An exciton in a polarizable monolayer

The Rytova–Keldysh attraction with screening length r₀ = 0.5 is v = ∫₀^∞ e^(−t) dt/√(r² + 0.25t²). In excitonic units the relative motion in the continuum plane has H = −½∇² + V, with V = −v. Enclose E, the fourth level with angular momentum m = 0.

Bounds are rounded outwards (lower ones down, upper ones up), and coefficients so as to lower each tangent and raise the parabola. Gaps and percentages come from the printed numbers.

Near 0, v ≈ 2 ln(0.5615/r) + 4r, and far out v ≈ 1/r − 0.25/r³. Since V ≥ −1/r, the Coulomb level with three nodes, n = 7/2, gives E ≥ −1²/(2·3.5²) = −2/49. V is convex in 1/r, so it lies above its tangent at r = 12, −0.00029 − 0.995/r. Hence E ≥ −0.00029 − 0.995²/(2·3.5²) ≥ −0.0407. V is concave in r², so it lies below the parabola −0.0306 + 0.000004249r² that touches at r = 49. Its frequency is ω = √0.000008498, so E ≤ −0.0306 + 7ω ≤ −0.01019.

Some values, each from the unrounded v:
r | r·v | V | tangent | parabola
0.6 | 0.793 | −1.32 | −1.66 | −0.0306
2 | 0.955 | −0.477 | −0.498 | −0.0306
5 | 0.991 | −0.198 | −0.199 | −0.0305
10 | 0.998 | −0.0998 | −0.0998 | −0.0302
20 | 0.999 | −0.0500 | −0.0500 | −0.0289
30 | 1.00 | −0.0333 | −0.0335 | −0.0268
50 | 1.00 | −0.0200 | −0.0202 | −0.0200
100 | 1.00 | −0.0100 | −0.0102 | 0.0119

Temple's E ≥ ⟨H⟩ − variance/(ρ − ⟨H⟩) needs a floor ρ under all but four levels of m = 0. The tangent at r = 20, with n = 9/2, gives −0.00007 − 0.9982²/(2·4.5²) ≥ −0.02468. That is used as ρ.

Lehmann's and Ritz's bounds from (1 + αr)exp(−αr), with a geometric sequence of α chosen afresh in each row. The moments (uncertified) are Ritz's, and the variance is that of the mixture with the highest Temple bound. Gaps are relative to the binding at the best upper bound.
functions | first α | ratio | ⟨r⟩ | ⟨v⟩ | variance | lower | upper | gap/binding | seconds, given the α
4 | 0.2 | 1.2 | 25.6 | 0.0487 | 1.1e-4 | −0.046 | −0.032 | 0.40 | 0.08
5 | 0.2 | 1.2 | 21.5 | 0.0634 | 8.6e-5 | −0.0433 | −0.0339 | 0.27 | 0.07
6 | 0.2 | 1.2 | 22.1 | 0.0648 | 6.5e-5 | −0.0411 | −0.0343 | 0.19 | 0.07
8 | 0.1 | 2 | 29.1 | 0.0476 | 3.5e-5 | −0.0368 | −0.0321 | 0.13 | 0.09
11 | 0.1 | 1.5 | 22.0 | 0.0660 | 2.3e-5 | −0.0365 | −0.0348 | 0.049 | 0.1
15 | 0.1 | 1.5 | 21.9 | 0.0661 | 4.0e-6 | −0.03507 | −0.03481 | 0.0075 | 0.1
20 | 0.05 | 1.5 | 21.6 | 0.0668 | 4.7e-7 | −0.034911 | −0.034875 | 0.0010 | 0.2

So −0.034911 ≤ E ≤ −0.034875. Half of the variance comes from r < 8.6 with four functions, and from r < 20 with 20. Relative to the binding energy, the earlier lower bounds fall short of the best upper one by 17% (Coulomb) and 17% (tangent).

Varying r₀:
r₀ | tangent | parabola | lower | upper
0.35 | −0.04076 | −0.01019 | −0.03616 | −0.03581
0.5 | −0.0407 | −0.01019 | −0.034911 | −0.034875
0.7 | −0.04057 | −0.01019 | −0.03393 | −0.03373
1.4 | −0.03991 | −0.01018 | −0.031171 | −0.031098
No close enclosure was found for one more case.